Two strictly correlated electrons in a nanocrystal of 11 cubes

In continuous space, the density ρ is constant on unit cubes, listed with their lowest corners: A (0,0,0) 0.65, B (1,0,0) 0.25, C (1,1,0) 0.2, D (1,2,0) 0.1, E (0,1,1) 0.2, F (1,1,1) 0.15, G (2,1,1) 0.1, H (3,1,1) 0.05, J (0,2,1) 0.1, K (1,2,1) 0.1, L (1,2,2) 0.1. Pairs at distance d repel with w = 1/d. V is the least mean repulsion of any plan, a joint distribution of the 2 positions with density ρ.

Bounds on V are rounded outwards (lower ones down, upper ones up). Gaps come from the printed numbers.

With ∫rρ = (2.25, 2.5, 1.9) and ∫r²ρ = 10.80, the mean d² of a pair is at most 2(10.80 − 14.92/2) = 6.68, which would need a fixed centre of mass. As w is falling and convex in d², V ≥ 0.386.

A plan on cell centres becomes a continuous one, with the same distances, when all particles slide together across their cells. This one gives V ≤ 0.501:
probability | cells | d² | repulsion, rounded
0.1 | AC | 2 | 0.707
0.1 | AD | 5 | 0.447
0.15 | AF | 3 | 0.577
0.1 | AG | 6 | 0.408
0.05 | AH | 11 | 0.302
0.1 | AK | 6 | 0.408
0.05 | AL | 9 | 0.333
0.15 | BE | 3 | 0.577
0.1 | BJ | 6 | 0.408
0.05 | CE | 2 | 0.707
0.05 | CL | 5 | 0.447

For a lower bound, take any plan and round each coordinate up or down at random, independently and without bias, to a mesh of spacing h. That adds a variance of h²/6 on average, so if w″ ≤ κ the repulsion rises by at most κh²/6 for each pair and axis, or κh²/2 in all. Lowering 1/d to (3c² − d²)/(2c³) for d < c makes κ = 2/c³. Whatever the plan, each cell's weight goes equally to its corners, giving node occupations m. So for any potential u on the nodes, the rounded plan costs at least the mesh bound, Σmu + min(repulsion − Σu), minimized over all their configurations. For h = 1 and c = 2.5, with an optimal u rounded:
y = 0, z = 0, x = 0, 1, 2: m = 0.08125, 0.1125, 0.03125; u = 0.14, 0.172, 0.14
y = 1, z = 0, x = 0, 1, 2: m = 0.08125, 0.1375, 0.05625; u = 0.184, 0.25, 0.191
y = 2, z = 0, x = 1, 2: m = 0.0375, 0.0375; u = 0.218, 0.17
y = 3, z = 0, x = 1, 2: m = 0.0125, 0.0125; u = 0.11, 0.095
y = 0, z = 1, x = 0, 1, 2: m = 0.08125, 0.1125, 0.03125; u = 0.16, 0.204, 0.164
y = 1, z = 1, x = 0, 1, 2, 3, 4: m = 0.10625, 0.18125, 0.0875, 0.01875, 0.00625; u = 0.219, 0.298, 0.25, 0.112, 0.028
y = 2, z = 1, x = 0, 1, 2, 3, 4: m = 0.0375, 0.10625, 0.08125, 0.01875, 0.00625; u = 0.187, 0.265, 0.191, 0.095, 0.015
y = 3, z = 1, x = 0, 1, 2: m = 0.0125, 0.0375, 0.025; u = 0.1, 0.127, 0.11
y = 1, z = 2, x = 0, 1, 2, 3, 4: m = 0.025, 0.04375, 0.03125, 0.01875, 0.00625; u = 0.16, 0.219, 0.166, 0.09, 0.015
y = 2, z = 2, x = 0, 1, 2, 3, 4: m = 0.0375, 0.08125, 0.05625, 0.01875, 0.00625; u = 0.14, 0.179, 0.146, 0.08, 0
y = 3, z = 2, x = 0, 1, 2: m = 0.0125, 0.0375, 0.025; u = 0.08, 0.1, 0.08
y = 2, z = 3, x = 1, 2: m = 0.0125, 0.0125; u = 0.063, 0.048
y = 3, z = 3, x = 1, 2: m = 0.0125, 0.0125; u = 0.024, 0.014
Rounded down, Σmu is 0.3747 and the minimum is 0.0022, with particles at (1, 3, 0) and (1, 0, 1).

Finer meshes, with upper bounds from sliding plans across cells of side h (the best of which stands for V in gap/V), give
h | nodes | c | mesh bound | κh²/2, rounded up | V ≥ | V ≤ | gap/V | time
1 | 43 | 2.5 | 0.376 | 0.064 | 0.312 | 0.501 | 44% | 0.01 s
1/2 | 193 | 2.3 | 0.409 | 0.021 | 0.388 | 0.446 | 13% | 0.05 s
1/3 | 517 | 2.2 | 0.4180 | 0.0105 | 0.4075 | 0.4360 | 6.6% | 0.3 s
1/4 | 1081 | 2.1 | 0.4224 | 0.0068 | 0.4156 | 0.4326 | 3.9% | 1 s

Averages over the finest plan (uncertified):
one electron in | its partner's position | distance
A, around (0.5, 0.5, 0.5) | (1.7, 1.9, 1.3) | 2.4
B, around (1.5, 0.5, 0.5) | (0.6, 2.1, 1.5) | 2.3
C, around (1.5, 1.5, 0.5) | (0.6, 0.8, 1.2) | 2.1
D, around (1.5, 2.5, 0.5) | (0.7, 0.4, 0.8) | 2.4
E, around (0.5, 1.5, 1.5) | (1.7, 0.7, 0.4) | 2.1
F, around (1.5, 1.5, 1.5) | (0.4, 0.5, 0.2) | 2.2
G, around (2.5, 1.5, 1.5) | (0.3, 0.8, 0.5) | 2.5
H, around (3.5, 1.5, 1.5) | (0.8, 1.0, 0.9) | 2.9
J, around (0.5, 2.5, 1.5) | (1.4, 0.5, 0.6) | 2.4
K, around (1.5, 2.5, 1.5) | (0.7, 0.4, 0.5) | 2.5
L, around (1.5, 2.5, 2.5) | (1.0, 0.9, 0.4) | 2.8